A quantum dot of 21 unit cubes in three layers

Layer 1:
· · · · ·
· · · · ·
· · · · ·
A B · · ·
· · · · ·

Layer 2:
· C · · ·
· D · · ·
· E F G H
I J K L ·
M N O · ·

Layer 3:
· P · · ·
· Q · · ·
· R S · ·
· T U · ·
· · · · ·

Layers are stacked along z, with x to the right and y up the page. Bound the lowest eigenvalue λ of the continuum −∇² in the union of A to U, with ψ = 0 on its surface. Is the seven-point finite-difference eigenvalue a bound here?

Bounds are rounded outwards (lower ones down, upper ones up). Gaps come from the printed bounds.

Enlarging the dot lowers λ, so the enclosing 5×5×3 box gives λ ≥ π²(1/25 + 1/25 + 1/9) ≥ 1.886. The ball of the same volume 21, with a radius just under 1.7115, lies lower too (Faber–Krahn), so λ ≥ π²/1.7115² ≥ 3.369. Along a wall-to-wall chord of length ℓ, the kinetic energy is at least π²/ℓ² per unit probability. Summed over the axis-parallel chords through a point, 1/ℓ² is 1/25 + 1/16 + 1/9 = 769/3600 in J; 1/25 + 1/16 + 1/4 = 141/400 in E; 1/16 + 1/9 + 1/4 = 61/144 in F, K and T; 1/16 + 1/4 + 1/4 = 9/16 in I and R; 1/4 + 1/4 + 1/4 = 3/4 in S and U; 1/25 + 1/9 + 1 = 259/225 in N; and no less in A, B, C, D, G, H, L, M, O, P and Q. So λ ≥ 769π²/3600 ≥ 2.108.

A plane section, which costs at least its own lowest level (certified separately), can replace two of the chords. Each cube then pays for its section and for the chord normal to it.

normal | sections and their lower bounds | a cheapest cube | λ ≥
x | BCDEJNPQRT 2.99; FKOSU 4.69; AIM 9.58; GL 12.33; H 19.73 | E: 2.99 + π²/16 | 3.60
y | ABIJKLTU 3.60; EFGHRS 4.69; MNO 10.96; CP, DQ 12.33 | J: 3.60 + π²/25 | 3.99
z | CDEFGHIJKLMNO 2.26; PQRSTU 4.69; AB 12.33 | J: 2.26 + π²/9 | 3.35

The inscribed 2×2×2 box EFJKRSTU gives λ ≤ 3π²/4 ≤ 7.403. A better trial state mixes the normalized ground states of four boxes, each extended by zero: u₁ on EFJKRSTU (2×2×2, level 7.403), u₂ on CDEJPQRT (1×4×2, level 12.96), u₃ on IJKMNO (3×2×1, level 13.44) and u₄ on ABIJ (2×1×2, level 14.81). Where they overlap, (∫uᵢuⱼ, ∫∇uᵢ·∇uⱼ) is (0.360, 2.00) for u₁u₂; (0.154, 0.170) for u₁u₃; (0.0608, −0.150) for u₁u₄; (0.0534, −0.0153) for u₂u₃; (0.0458, 0.0283) for u₂u₄; (0.291, 1.77) for u₃u₄. These are rounded to the safe side, and ψ = 10u₁ + u₂ + 2u₃ + u₄ has ∫ψ² ≥ 122.0452 and ∫|∇ψ|² ≤ 872.7054, so λ ≤ 7.151.

Hersch's method gives each shared face its own number p, and adds p∫ψ² over that face to the energy on one side and −p∫ψ² on the other, which changes nothing in total. Each cube then separates into intervals with these Robin coefficients at their ends (∞ at walls), and λ is at least the lowest cube's level. The table gives each interval's two coefficients and its ground state, with rounded constants and coordinates measured within the cube, and adds up the exact levels, each rounded down.

cube | x ends: ground state | y | z | level ≥
A | (∞, −1.3): sinh(0.978x) | (∞, ∞): sin(πy) | (∞, −1.8): sinh(1.68z) | −0.96 + 9.86 − 2.82 = 6.08
B | (1.3, ∞): sin(2.12(1−x)) | (∞, ∞): sin(πy) | (∞, −2.9): sinh(2.88z) | 4.49 + 9.86 − 8.31 = 6.04
C | (∞, ∞): sin(πx) | (−2.5, ∞): sinh(2.46(1−y)) | (∞, 0): sin(πz/2) | 9.86 − 6.08 + 2.46 = 6.24
D | (∞, ∞): sin(πx) | (−2.5, 2.5): exp(−2.5y) | (∞, 0): sin(πz/2) | 9.86 − 6.25 + 2.46 = 6.07
E | (∞, 0.3): sin(1.74x) | (−0.7, 2.5): sin(0.177(1−y) + 0.071) | (∞, 0.2): sin(1.69z) | 3.03 + 0.03 + 2.85 = 5.91
F | (−0.3, 2.4): sin(0.891(1−x) + 0.36) | (−0.1, ∞): sin(1.50(1−y)) | (∞, 0.3): sin(1.74z) | 0.79 + 2.26 + 3.03 = 6.08
G | (−2.4, 3.7): sinh(2.39(1−x) + 0.77) | (−0.3, ∞): sin(1.35(1−y)) | (∞, ∞): sin(πz) | −5.72 + 1.82 + 9.86 = 5.96
H | (−3.7, ∞): sinh(3.70(1−x)) | (∞, ∞): sin(πy) | (∞, ∞): sin(πz) | −13.66 + 9.86 + 9.86 = 6.06
I | (∞, −2.1): sinh(2.03x) | (2, ∞): sin(2.29(1−y)) | (1.8, ∞): sin(2.25(1−z)) | −4.12 + 5.23 + 5.04 = 6.15
J | (2.1, 0.3): sin(1.26x + 0.54) | (2.2, 0.7): sin(1.44y + 0.58) | (2.9, 0.7): sin(1.52z + 0.48) | 1.59 + 2.08 + 2.30 = 5.97
K | (−0.3, 2.6): sin(0.916(1−x) + 0.34) | (2.4, 0.1): sin(1.19y + 0.46) | (∞, 0.7): sin(1.92z) | 0.83 + 1.42 + 3.68 = 5.93
L | (−2.6, ∞): sinh(2.57(1−x)) | (∞, 0.3): sin(1.74y) | (∞, ∞): sin(πz) | −6.61 + 3.03 + 9.86 = 6.28
M | (∞, −1): x | (∞, −2): sinh(1.92y) | (∞, ∞): sin(πz) | −3.67 + 9.86 = 6.19
N | (1, 0.2): cos(0.990x − 0.79) | (∞, −2.2): sinh(2.14y) | (∞, ∞): sin(πz) | 0.97 − 4.58 + 9.86 = 6.25
O | (−0.2, ∞): sin(1.43(1−x)) | (∞, −2.4): sinh(2.36y) | (∞, ∞): sin(πz) | 2.05 − 5.56 + 9.86 = 6.35
P | (∞, ∞): sin(πx) | (−2.5, ∞): sinh(2.46(1−y)) | (0, ∞): cos(πz/2) | 9.86 − 6.08 + 2.46 = 6.24
Q | (∞, ∞): sin(πx) | (−2.5, 2.5): exp(−2.5y) | (0, ∞): cos(πz/2) | 9.86 − 6.25 + 2.46 = 6.07
R | (∞, 0.3): sin(1.74x) | (−0.2, 2.5): sin(0.994(1−y) + 0.38) | (−0.2, ∞): sin(1.43(1−z)) | 3.03 + 0.98 + 2.05 = 6.06
S | (−0.3, ∞): sin(1.35(1−x)) | (−0.1, ∞): sin(1.50(1−y)) | (−0.3, ∞): sin(1.35(1−z)) | 1.82 + 2.26 + 1.82 = 5.90
T | (∞, 0): sin(πx/2) | (∞, 0.2): sin(1.69y) | (−0.7, ∞): sin(0.921(1−z)) | 2.46 + 2.85 + 0.84 = 6.15
U | (0, ∞): cos(πx/2) | (∞, 0.1): sin(1.63y) | (−0.7, ∞): sin(0.921(1−z)) | 2.46 + 2.66 + 0.84 = 5.96

Hence λ ≥ 5.90, set by S, which beats the planes' 3.99. Subdividing tightens this. Each row below uses the optimal p on its grid for the lower bound, and Rayleigh–Ritz with piecewise triquadratic functions for the upper one. Graded parts grow as 1:3:5 from both ends.

parts per side | numbers p | functions | lower | upper | gap/upper | time
1 | 31 | 65 | 6.01 | 6.69 | 10% | 10 ms
2 equal | 376 | 883 | 6.21 | 6.58 | 5.6% | 60 ms
4 equal | 3520 | 8807 | 6.36 | 6.55 | 2.9% | 1.1 s
4 graded | 3520 | 8807 | 6.41 | 6.54 | 2.0% | 1.3 s
6 graded | 12456 | 31835 | 6.463 | 6.524 | 0.94% | 13 s

On a box, the seven-point Laplacian always underestimates λ. On this region it gives, in floating point:

spacing | inner points | eigenvalue | verdict
1/2 | 65 | 6.616 | too high
1/3 | 317 | 6.653 | too high
1/4 | 883 | 6.639 | too high
1/6 | 3461 | 6.607 | too high
1/8 | 8807 | 6.586 | too high

So it is not a lower bound here.